Bounds on the addition energy of a seven-site cluster with 13 bonds in the Hubbard model

The seven sites have one orbital each, and the 13 bonds are 1–2–…–7, 1–3, 1–4, 1–6, 2–6, 3–5, 3–7 and 4–6. The Hamiltonian is H = −t Σ hᵢⱼ + U Σ nᵢ↑nᵢ↓, where hᵢⱼ = Σσ (c†ᵢσ cⱼσ + h.c.) hops along a bond. Here t = 1 and U = 8, so energies are in units of t.

E(N) is the lowest energy of this finite lattice model with N electrons and any spin. We bound Δ = E(6) + E(4) − 2E(5).

Bounds are rounded outwards (lower ones down, upper ones up). Differences and percentages come from the printed numbers.

The one-electron levels are −3.9104, −0.6180, −0.3423, 0, 0.5536, 1.6180 and 2.6991, so five free electrons leave an open shell, with one in the orbital at −0.3423. Site by site, the frontier orbital is (0.32, 0.08, −0.15, 0.32, 0.08, −0.15, −0.86) at −0.3423.

energy | N = 4 | N = 5 | N = 6 | second difference
free electrons | −9.0568 | −9.3991 | −9.7414 | 0.0000
least interaction energy | 0 | 0 | 0 | 0
best determinant found (upper bounds) | −6.276 | −5.421 | −4.457 | 0.109
Lanczos vector (upper bounds) | −7.206 | −6.379 | −5.413 | 0.139

The Lanczos vectors have spins 1, 1/2 and 1. To prove Δ > 0, lower bounds on E(4) and E(6) must add up to more than 2×(−6.379) = −12.758. For each N we minimize ⟨H⟩ over moments for which ⟨A†B⟩ is a positive semidefinite matrix and ⟨A†(Σnᵢ − N)⟩ = 0, averaging over the four permutations of the sites that preserve H, and verify the dual solution in interval arithmetic. For N = 5 every multiplet has a member with total Sᶻ = ½, so that is fixed too. Operators that lead to an impossible sector are set to annihilate the state. Rung 0 draws A and B from 1, cᵢσ, nᵢ, nᵢ↑nᵢ↓, cᵢ↑cᵢ↓ and the spins Sᵢ, and each later rung adds a family, all together with adjoints, spin-rotated images and i ↔ j.

rung | added | most moments | seconds | E(4) ≥ | E(5) ≥ | E(6) ≥ | Δ ≥ | Δ ≤
0 | – | 133 | 0.1 | −9.057 | −9.400 | −9.512 | −5.811 | 6.181
1 | nᵢ↓cᵢ↑ on the 7 sites | 187 | 0.2 | −8.050 | −7.725 | −6.817 | −2.109 | 2.831
2 | Sᶻᵢcⱼ↑ + S⁻ᵢcⱼ↓ on the 13 bonds | 514 | 0.6 | −7.482 | −6.953 | −5.923 | −0.647 | 1.287
3 | Sᶻᵢcₖ↑ + S⁻ᵢcₖ↓ on the 8 pairs i, k two bonds apart | 901 | 1.7 | −7.301 | −6.681 | −5.659 | −0.202 | 0.743
4 | nᵢcⱼ↑ on the 13 bonds | 1436 | 4.8 | −7.269 | −6.617 | −5.593 | −0.104 | 0.615
5 | Sᶻᵢ(nⱼ↓ − ½)cⱼ↑ + S⁻ᵢ(nⱼ↑ − ½)cⱼ↓ on the 13 bonds | 2235 | 10 | −7.249 | −6.560 | −5.514 | −0.005 | 0.501
6 | c†ᵢσ cⱼσ′ and cᵢσ cⱼσ′ on the 13 bonds | 2439 | 15 | −7.245 | −6.550 | −5.510 | 0.003 | 0.481
7 | three-site density matrices, ρ ⪰ 0 on the 27 connected triples | 2952 | 20 | −7.230 | −6.511 | −5.479 | 0.049 | 0.403

Rung 6 is the first to prove Δ > 0. By the last, five electrons are favoured over both 4 and 6 for every chemical potential between −6.379 + 7.230 = 0.851 and −5.479 + 6.379 = 0.900. The last brackets on the three energies are 0.024, 0.132 and 0.066 wide, which makes that on Δ 0.354 wide, or 255% of the trial states' |Δ|.

Rung 7 gives these bounds when it is told less about the sector.

rung 7 with | E(4) ≥ | E(5) ≥ | E(6) ≥ | Δ ≥ | Δ ≤
no condition on Sᶻ | −7.230 | −6.520 | −5.479 | 0.049 | 0.421
only ⟨Σnᵢ⟩ = N | −7.231 | −6.526 | −5.480 | 0.047 | 0.433

These are some of the last rung's uncertified moments, with the symmetry-averaged trial states' in brackets.

moment | N = 4 | N = 5 | N = 6
⟨n₁⟩ | 0.526 (0.520) | 0.668 (0.773) | 0.824 (0.838)
⟨n₂⟩ | 0.623 (0.621) | 0.758 (0.833) | 0.874 (0.875)
⟨n₃⟩ | 0.425 (0.424) | 0.639 (0.451) | 0.840 (0.830)
⟨n₇⟩ | 0.854 (0.871) | 0.871 (0.885) | 0.924 (0.914)
Σ⟨nᵢ↑nᵢ↓⟩ | 0.092 (0.095) | 0.139 (0.150) | 0.204 (0.203)

Around other electron numbers, rung 6 gives:

N | E(N) ≥ | E(N) ≤ | Δ ≥ | trial Δ | Δ ≤
2 | −7.123 | −7.122 | – | – | –
3 | −7.246 | −7.240 | 0.112 | 0.152 | 0.164
4 | −7.245 | −7.206 | 0.616 | 0.793 | 0.871
5 | −6.550 | −6.379 | 0.003 | 0.139 | 0.481
6 | −5.510 | −5.413 | 1.307 | 1.583 | 1.777
7 | −2.969 | −2.864 | 3.205 | 3.509 | 3.719
8 | 2.987 | 3.194 | 0.531 | 0.715 | 1.129
9 | 9.888 | 9.967 | – | – | –